A moment hierarchy for spins 5/2 on a ring of 19

All 19 sites have spin s = 5/2. H = Σ J Sᵢ·Sⱼ over 19 bonds:
J = 1 on the path 1–2–…–19, 1–19
It has 6.1×10¹⁴ states and 38 site symmetries. Enclose its ground-state energy E₀.

Bounds are rounded outwards (lower ones down, upper ones up), and μ is rounded up. Gaps and percentages come from the printed bounds.

Luttinger–Tisza. The matrix J has det(x − J) = (x − 2)(x⁹ + x⁸ − 8x⁷ − 7x⁶ + 21x⁵ + 15x⁴ − 20x³ − 10x² + 5x + 1)². Its lowest eigenvalue is about −1.9727 (2-fold), so J + μ ⪰ 0 for μ = 1.973. Then H + ½Σ μSᵢ² is a sum of squares, and E₀ ≥ −½Σ μ s(s+1) = −½(19×1.973×8.75) ≥ −164.01. With s² instead, unentangled states have ⟨H⟩ ≥ −117.15.

Or split H into solvable pieces and their symmetry images, and add up the minima. S(A) sums the spins on the sites A:
  0.5 S₁·S(2,19) ≥ −0.5×(5/2)×(5 + 1) = −7.5 [19 images]
Pairs in several pieces get their full J: 2×0.5 = 1 on 1–2 (and pairs equivalent by symmetry). So E₀ ≥ −19×7.5 = −142.5. Luttinger–Tisza's optimum would make 0.5 S₁·S(2,19) ≈ −8.6, below its minimum.

Matrix-product states of spin 1/2 keeping 10, 30, 100 and 300 multiplets (26 s) certify E₀ ≤ −134.92, −135.62, −135.67 and −135.67. From below, minimize ⟨H⟩ over moments that obey ⟨O†O⟩ ≥ 0 for O in a growing span of operators, and two commutator conditions that any ground state meets. Quadratics are Sᵢ·Sⱼ, Sᵢ×Sⱼ and the symmetric traceless tensors SᵢᵃSⱼᵇ (also with i = j). Gaps are relative to the best trial energy, −135.67:
  the identity and the 19 spins, which is Luttinger–Tisza with the best μ (9 moments, <0.1 s): E₀ ≥ −163.99, gap 21%
  + quadratics on the 19 bonds (52 moments, <0.1 s): E₀ ≥ −137.58, gap 1.4%
  + quadratics on 38 pairs within distance 2 (107 moments, 0.1 s): E₀ ≥ −137.39, gap 1.3%
  + quadratics on all 171 pairs (459 moments, 0.9 s): E₀ ≥ −136.57, gap 0.66%
  + ⟨[H, Sᵢ·Sⱼ×Sₖ]⟩ = 0 (459 moments, 0.7 s): E₀ ≥ −136.52, gap 0.63%
  + ⟨[O†, [H, O]]⟩ ≥ 0 (459 moments, 2 s): E₀ ≥ −136.41, gap 0.55%
  + Sᵢ(Sⱼ·Sₖ) and Sᵢ·Sⱼ×Sₖ on connected sites (619 moments, 2 s): E₀ ≥ −136.11, gap 0.32%
So −7.164 ≤ E₀/19 ≤ −7.140. Entanglement gains at least −117.15 + 135.67 = 18.52, and the enclosure's width, 0.44, is 2.4% of that.

The quadratics gain 27.42 in reaching −136.57. That bound falls to −138.21 (6% of the gain lost) without Sᵢ·Sⱼ, falls to −155.93 (71% of the gain lost) without Sᵢ×Sⱼ and barely changes without the tensors.

Uncertified mean ⟨Sᵢ·Sⱼ⟩ in the last relaxation (trial state in brackets):
  distance 1: −7.16 (−7.14) on 19 pairs like 1–2
  distance 2: 5.37 (5.36) on 19 pairs like 1–3
  distance 3: −4.64 (−4.61) on 19 pairs like 1–4
  distance 4: 3.84 (3.81) on 19 pairs like 1–5
  distance 5: −3.17 (−3.14) on 19 pairs like 1–6
  distance 6: 2.46 (2.43) on 19 pairs like 1–7
  distance 7: −1.78 (−1.75) on 19 pairs like 1–8
  distance 8: 1.06 (1.05) on 19 pairs like 1–9
  distance 9: −0.36 (−0.35) on 19 pairs like 1–10
The pieces' gap of 5.0% arises as the trial state's unrounded correlations give 0.5 S₁·S(2,19) ≈ −7.14 against −7.5.

With ⟨H⟩ at most the trial energy, quadratics and commutators certify that in any ground state ⟨Sᵢ·Sⱼ⟩, averaged over the 19 pairs like 1–3, is in [5.15, 5.51], out of [−8.75, 6.25]. Likewise S(S+1) ≤ 7.1, so the total spin is at most 3/2.